A strict-correlation bound on the ground state of two electrons hopping on 5 sites of a triangular lattice

A finite lattice model has two spin-½ electrons, at most two per site. Along two unit vectors at 60°, the sites are A (2,0), B (0,1), C (1,1), D (0,2), E (1,2):

     A
  B C
   D E

The Coulomb pair energy 60/r is rounded to w = 60, 35, 30 at squared distances r² = 1, 3, 4. A pair on one site has w = 90. With n_i counting the particles on site i, the Hamiltonian is Ĥ = T + W, where W is the total repulsion and T hops with amplitude −t = −20 along the bonds AC, BC, BD, CD, CE, DE. E₀ is its lowest eigenvalue.

Bounds are rounded outwards (lower ones down, upper ones up). Gaps come from the printed numbers.

The pair energies are
   A  B  C  D  E
A 90 35 60 30 35
B    90 60 60 35
C       90 60 60
D          90 60
E             90

Upper bounds. Without hopping, the best configuration (list of occupied sites) is AD, with repulsion 30, so E₀ ≤ 30. A trial vector from diagonalizing 25 states of least |S_z| gives E₀ ≤ −46.00, with ⟨n⟩ = A 0.20, B 0.36, C 0.58, D 0.49, E 0.36 (rounding makes them total 1.99). Gaps are relative to the 76.00 that hopping gains.

Lower bounds. For any potential u, Ĥ = (T + Σ u_i n_i) + (W − Σ u_i n_i). The first part describes free fermions, and is at least the sum of its lowest filled levels, which are rounded down here. The second is classical, and is at least its minimum over the 15 configurations.
1. Take u = 0. The filled levels sum to −2·53.72 = −107.44. The classical minimum is 30, at AD. So E₀ ≥ −77.44 (gap 41%).
2. Take the mean field of the trial occupations, Σ_{j≠i} w_ij ⟨n_j⟩ + 45⟨n_i⟩, rounded and shifted: u = (0, 16, 27, 22, 16). The filled levels sum to −2·33.75 = −67.50. The classical minimum is 35 − 32 = 3, at BE. So E₀ ≥ −64.50 (gap 24%).
3. Maximize over u, which is Kohn–Sham theory with the strictly correlated functional, and round: u = (0, 8, 30, 11, 8). The filled levels sum to −2·38.97 = −77.94. The classical minimum is 30 − 11 = 19, at AD (tied with BE and CD). So E₀ ≥ −58.94 (gap 17%).

Before u is rounded, mixtures of the free ground states and of the classical minima share one density, A 0.13, B 0.39, C 0.48, D 0.61, E 0.39 (uncertified). The determinant of the filled levels is itself a trial state, with energy at most −42.6. The gap of 12.94 has two sources: the trial vector lies 2.65 above step 3's sum of levels and 10.29 above its classical minimum. Eight of the vector's likeliest configurations are
configuration | repulsion W | Σu | W − Σu above its minimum | probability
CD | 60 | 41 | 0 | 0.170
BC | 60 | 38 | 3 | 0.112
CE | 60 | 38 | 3 | 0.112
BE | 35 | 16 | 0 | 0.094
BD | 60 | 19 | 22 | 0.083
DE | 60 | 19 | 22 | 0.083
AD | 30 | 11 | 0 | 0.073
CC | 90 | 60 | 11 | 0.072

Changing the hopping, with u optimized anew and each gap relative to that hopping's gain:
t | E₀ ≥, with u = 0 | E₀ ≥, best u | E₀ ≤ | gap
1 | 24.6 | 29.064 | 29.536 | 102%
3 | 13.8 | 23.72 | 26.54 | 82%
10 | −23.8 | −7.17 | 3.65 | 41%
20 | −77.5 | −58.94 | −46.00 | 17%
30 | −131.2 | −111.85 | −98.60 | 10%
100 | −507.2 | −486.32 | −473.17 | 2.6%